Sharing the kinetic energy among the terms of a Song–Lin-type potential for charmonium

In the continuum in three dimensions, H = −0.625∇² + V(r), in GeV and GeV⁻¹, for two quarks of mass 1.6, with V(r) = −0.6/√r + 0.5√r. Bound the lowest level E for ℓ = 0, ℓ = 1 and ℓ = 3 by splitting H into two one-term problems. Errors, in brackets, are relative to the kinetic energy.

Bounds are rounded outwards (lower ones down, upper ones up), and the scaled levels ε are rounded down. Errors come from the printed numbers.

Give each term a share x of T = −0.625∇². The lowest level of a sum is at least the sum of the lowest levels, which by scaling are 0.625·0.96^(4/3) ε/x^(1/3) for −0.6/√r and 0.625·0.8^(4/5) x^(1/5) ε for 0.5√r. Each ε is the level for coefficients of unit size. It depends on λ, where the centrifugal term is (λ² − ¼)/r². Validated node counts bound ε from below. The best shares make ⟨T⟩ equal in the pieces' own ground states. Next, λ²/r² can have its own shares y, so that a piece's kinetic part is proportional to x(−d²/dr² − 1/(4r²)) + yλ²/r², and its own λ is λ√(y/x). The best y make the pieces agree on ⟨1/r²⟩ too. Moments are uncertified, as is a piece's slack, which is its energy in the true state minus its lowest level. Errors are measured from the middle of the true level's interval.

For ℓ = 0, λ = 0.5, and the true level has 0.515621 < E < 0.515622, ⟨T⟩ ≈ 0.290 and ⟨1/r²⟩ ≈ 0.750. With ε = −0.438042 and 1.83339, equal shares give −0.32666 + 0.83445, or E ≥ 0.5077 (2.7%), and ⟨T⟩ ≈ 0.218 and 0.334. Shares 0.404 and 0.596 give −0.35072 + 0.86428, or E ≥ 0.5135 (0.73%), with ⟨T⟩ ≈ 0.289 and 0.290, and ⟨1/r²⟩ ≈ 0.821 and 0.706. With both kinds of share:
term | x | y | own λ | ε | level | ⟨1/r²⟩ | share of slack
−0.6/√r | 0.35 | 0.479 | 0.58493 | −0.417336 | −0.350514 | 0.754 | 65%
0.5√r | 0.65 | 0.521 | 0.44764 | 1.80383 | 0.865227 | 0.753 | 35%
This sums to E ≥ 0.51471 (0.31%), so y removes 57% of the error. The radial function exp(−½(r/b)²) has ⟨H⟩ ≈ 0.9375/b² − 0.613659/√b + 0.518526√b. At b = 1.8 that is 0.2894 − 0.4574 + 0.6957, so E ≤ 0.528 (4.3%). The radial function exp(−½(r/b)^1.5) has ⟨H⟩ ≈ 0.528952/b² − 0.541647/√b + 0.59532√b. At b = 1.35 that is 0.290234 − 0.466176 + 0.691699, so E ≤ 0.51576 (0.048%).

For ℓ = 1, λ = 1.5, and the true level has 0.8680474 < E < 0.8680475, ⟨T⟩ ≈ 0.312 and ⟨1/r²⟩ ≈ 0.148. With ε = −0.286611 and 2.30049, equal shares give −0.2137 + 1.0470, or E ≥ 0.833 (11%), and ⟨T⟩ ≈ 0.142 and 0.419. Shares 0.278 and 0.722 give −0.25993 + 1.12689, or E ≥ 0.8669 (0.37%), with ⟨T⟩ ≈ 0.312 and 0.312, and ⟨1/r²⟩ ≈ 0.157 and 0.144. With both kinds of share:
term | x | y | own λ | ε | level | ⟨1/r²⟩
−0.6/√r | 0.21 | 0.311 | 1.8254 | −0.260586 | −0.259489 | 0.148
0.5√r | 0.79 | 0.689 | 1.4008 | 2.26037 | 1.127345 | 0.148
This sums to E ≥ 0.86785 (0.063%), so y removes 83% of the error. The radial function r exp(−½(r/b)^1.5) has ⟨H⟩ ≈ 0.759271/b² − 0.4319408/√b + 0.7220973√b. At b = 1.56 that is 0.3119950 − 0.3458294 + 0.9018992, so E ≤ 0.868065 (0.0056%).

For ℓ = 3, λ = 3.5, and the true level has 1.2921494 < E < 1.2921495, ⟨T⟩ ≈ 0.361 and ⟨1/r²⟩ ≈ 0.0387. With ε = −0.184006 and 2.95445, equal shares give −0.1372 + 1.3447, or E ≥ 1.207 (24%), and ⟨T⟩ ≈ 0.0915 and 0.538. Shares 0.178 and 0.822 give −0.193613 + 1.485262, or E ≥ 1.29164 (0.14%), with ⟨T⟩ ≈ 0.363 and 0.361, and ⟨1/r²⟩ ≈ 0.0403 and 0.0384. With both kinds of share:
term | x | y | own λ | ε | level | ⟨1/r²⟩
−0.6/√r | 0.12 | 0.191 | 4.4156 | −0.160945 | −0.1931340 | 0.0386
0.5√r | 0.88 | 0.809 | 3.3558 | 2.9144 | 1.4852436 | 0.0387
This sums to E ≥ 1.292109 (0.011%), so y removes 92% of the error. The radial function r³ exp(−½(r/b)^1.5) has ⟨H⟩ ≈ 1.1397508/b² − 0.3432661/√b + 0.8917546√b. At b = 1.78 that is 0.3597244 − 0.2572888 + 1.1897490, so E ≤ 1.292185 (0.0098%).